Nucleation of superconductivity in a film in a stepped magnetic field

The linearized Ginzburg–Landau operator H = −∂²/∂x² + (−i∂/∂y − A(x))² + V(x) acts in the continuum strip, with ∂ψ/∂x = 0 at x = 0 and ∂ψ/∂x = 0 at x = 1.5. The field B = A′ is 0.5 for 0 < x < 0.5 and 0 for 0.5 < x < 1.5, and A(0) = 0. V is 0.5 for 0.5 < x < 1.5, and otherwise 0. Enclose E, the bottom of the spectrum.

Bounds are rounded outwards (lower ones down, upper ones up), and the least values of G and the parabolas' minima are rounded down. Gaps come from the printed numbers.

Here A = ½x and 0.25 in turn. For ψ = e^(iky)f(x), the potential for f is (A − k)² + V, with lowest level E(k).

From above, take f = 16 − x² on 0 < x < 1.5.
x | ∫f² | ∫f′² | ∫Af² | ∫A²f²
0 to 0.5 | 60803/480 | 1/6 | 12097/768 | 140687/53760
0.5 to 1.5 | 53483/240 | 13/3 | 53483/960 | 53483/3840
The best k is ⟨A⟩ ≈ 0.2045, with energy 0.0129 + 0.0473 − 0.0418 + 0.3188 (the last from V), so E ≤ 0.338.

At k = 0.2, for any continuous F, expanding ∫(f′ + Ff)² ≥ 0 bounds E(k) by the least of G = F′ − F² + (A − 0.2)² + V.
x | F | G | least
0 to 0.25 | 0.32x | 0.36 − 0.2x + 0.1476x² | 0.319
0.25 to 0.5 | −0.01 + 0.36x | 0.3999 − 0.1928x + 0.1204x² | 0.333
0.5 to 0.75 | 0.25 − 0.16x | 0.28 + 0.08x − 0.0256x² | 0.313
0.75 to 1 | 0.25 − 0.16x | 0.28 + 0.08x − 0.0256x² | 0.325
1 to 1.25 | 0.25 − 0.16x | 0.28 + 0.08x − 0.0256x² | 0.334
1.25 to 1.5 | 0.3 − 0.2x | 0.2125 + 0.12x − 0.04x² | 0.300
The boundary terms have the right sign, as F(0) = 0 ≥ 0 and F(1.5) = 0 ≤ 0, so E(0.2) ≥ 0.300, against an uncertified estimate of 0.330.

A ranges from 0 to 0.25, and beyond those k the potential only rises. In between, E(k) − k² is a minimum of functions linear in k, so it's concave and lies above its chords. Fine step potentials bound E(k) at each node:
k | E(k) ≥ | parabola below E back to the last node (rounded) | its minimum
0 | 0.370 | – | –
0.25 | 0.331 | k² − 0.4060k + 0.3700 | 0.328 at 0.20
The weakest stretch, 0 to 0.25, gives E ≥ 0.328.

Finite elements at k = 0.203 give E ≤ 0.3295490. Adding nodes where the bound is weakest, with each E(k) bounded to five places:
nodes | weakest k | lower | gap/max abs(B) | seconds
2 | 0.20 | 0.329504 | 9.0e-5 | 0.03
3 | 0.20 | 0.3295397 | 1.9e-5 | 0.04
With 3 nodes, the parabolas stay above the unrounded upper bound outside [0.2, 0.25], so any minimizing k lies there.

At k = 0.203, ⟨x⟩ ≈ 0.71, ⟨(A − k)²⟩ ≈ 0.00565 and E″ ≈ 2.0, and the regions hold 0.3706 and 0.6294 of the state (uncertified). The commutator bound H ≥ B + V ≥ 0.5 is false here, as it omits a boundary term.